Bounds without integrals for a quadratic-plus-octic potential on the line

A particle on the line has H = −d²/dx² + V with V = 2x⁸ + x²/2 (ħ²/2m = 1). E₀ is its lowest energy. Enclose E₀ between the extremes of local energies.

Bounds are rounded outwards (lower ones down, upper ones up). Gaps and percentages come from the rounded numbers as printed.

The ground state has no node, so work among even states. By symmetry all formulas are written for x > 0.

The positive function φ = exp(−∫W dx) has the local energy U = Hφ/φ = V + W′ − W², and W(0) = 0 keeps it free of a kink. Barta's inequality gives E₀ ≥ inf U. If φ has finite energy, its energy is an average of U, so E₀ ≤ sup U too.

With W = ax, U = 2x⁸ + (1/2 − a²)x² + a, and inf U is largest near a = 1.11. For W = x,
  W′ = 1 and W² = x²
  U = 2x⁸ − x²/2 + 1
  U − 5/6 = 2x⁸ − x²/2 + 1/6 = x²(x² − 1/2)²(2x² + 2) + (3/2)(x² − 1/3)² ≥ 0
so E₀ ≥ 5/6 > 0.833.

With W = bx⁴ + ax, U = (2 − b²)x⁸ − 2abx⁵ + 4bx³ + (1/2 − a²)x² + a, and inf U is largest near a = 1.56 and b = 1.04. For W = 41x⁴/40 + 31x/20,
  W′ = 41x³/10 + 31/20 and W² = 1681x⁸/1600 + 1271x⁵/400 + 961x²/400
  U = 1519x⁸/1600 − 1271x⁵/400 + 41x³/10 − 761x²/400 + 31/20
  U − 147/100 = (x − 1)²[(x − 2/5)²(1519x⁴/1600 + 121x³/64 + 255x²/64 + 7x/2 + 1/2) + 6141x⁵/8000 + 4487x⁴/20000] + x⁵/200 + 71x⁴/1600 ≥ 0
so E₀ ≥ 147/100 = 1.47.

The same form can make sup U small instead. For W = 17x⁴/12 + 5x/3,
  W′ = 17x³/3 + 5/3 and W² = 289x⁸/144 + 85x⁵/18 + 25x²/9
  U = −x⁸/144 − 85x⁵/18 + 17x³/3 − 41x²/18 + 5/3
  26/15 − U = (x − 2/3)²(x⁶/144 + x⁵/108 + x⁴/108 + 93x³/20 + 491x²/80 + 9x/20 + 3/20) + 391x⁵/4860 + 227x⁴/3888 ≥ 0
so E₀ ≤ 26/15 < 1.734. Here φ = e^(−17x⁵/60 − 5x²/6) decays.

So 1.470 ≤ E₀ ≤ 1.734, a gap of 17% of the zero-point energy. Numerically (uncertified) E₀ ≈ 1.5267. On the same scale the lower bounds 0.833 and 1.470 miss it by 45% and 3.7%, and the upper by 14%.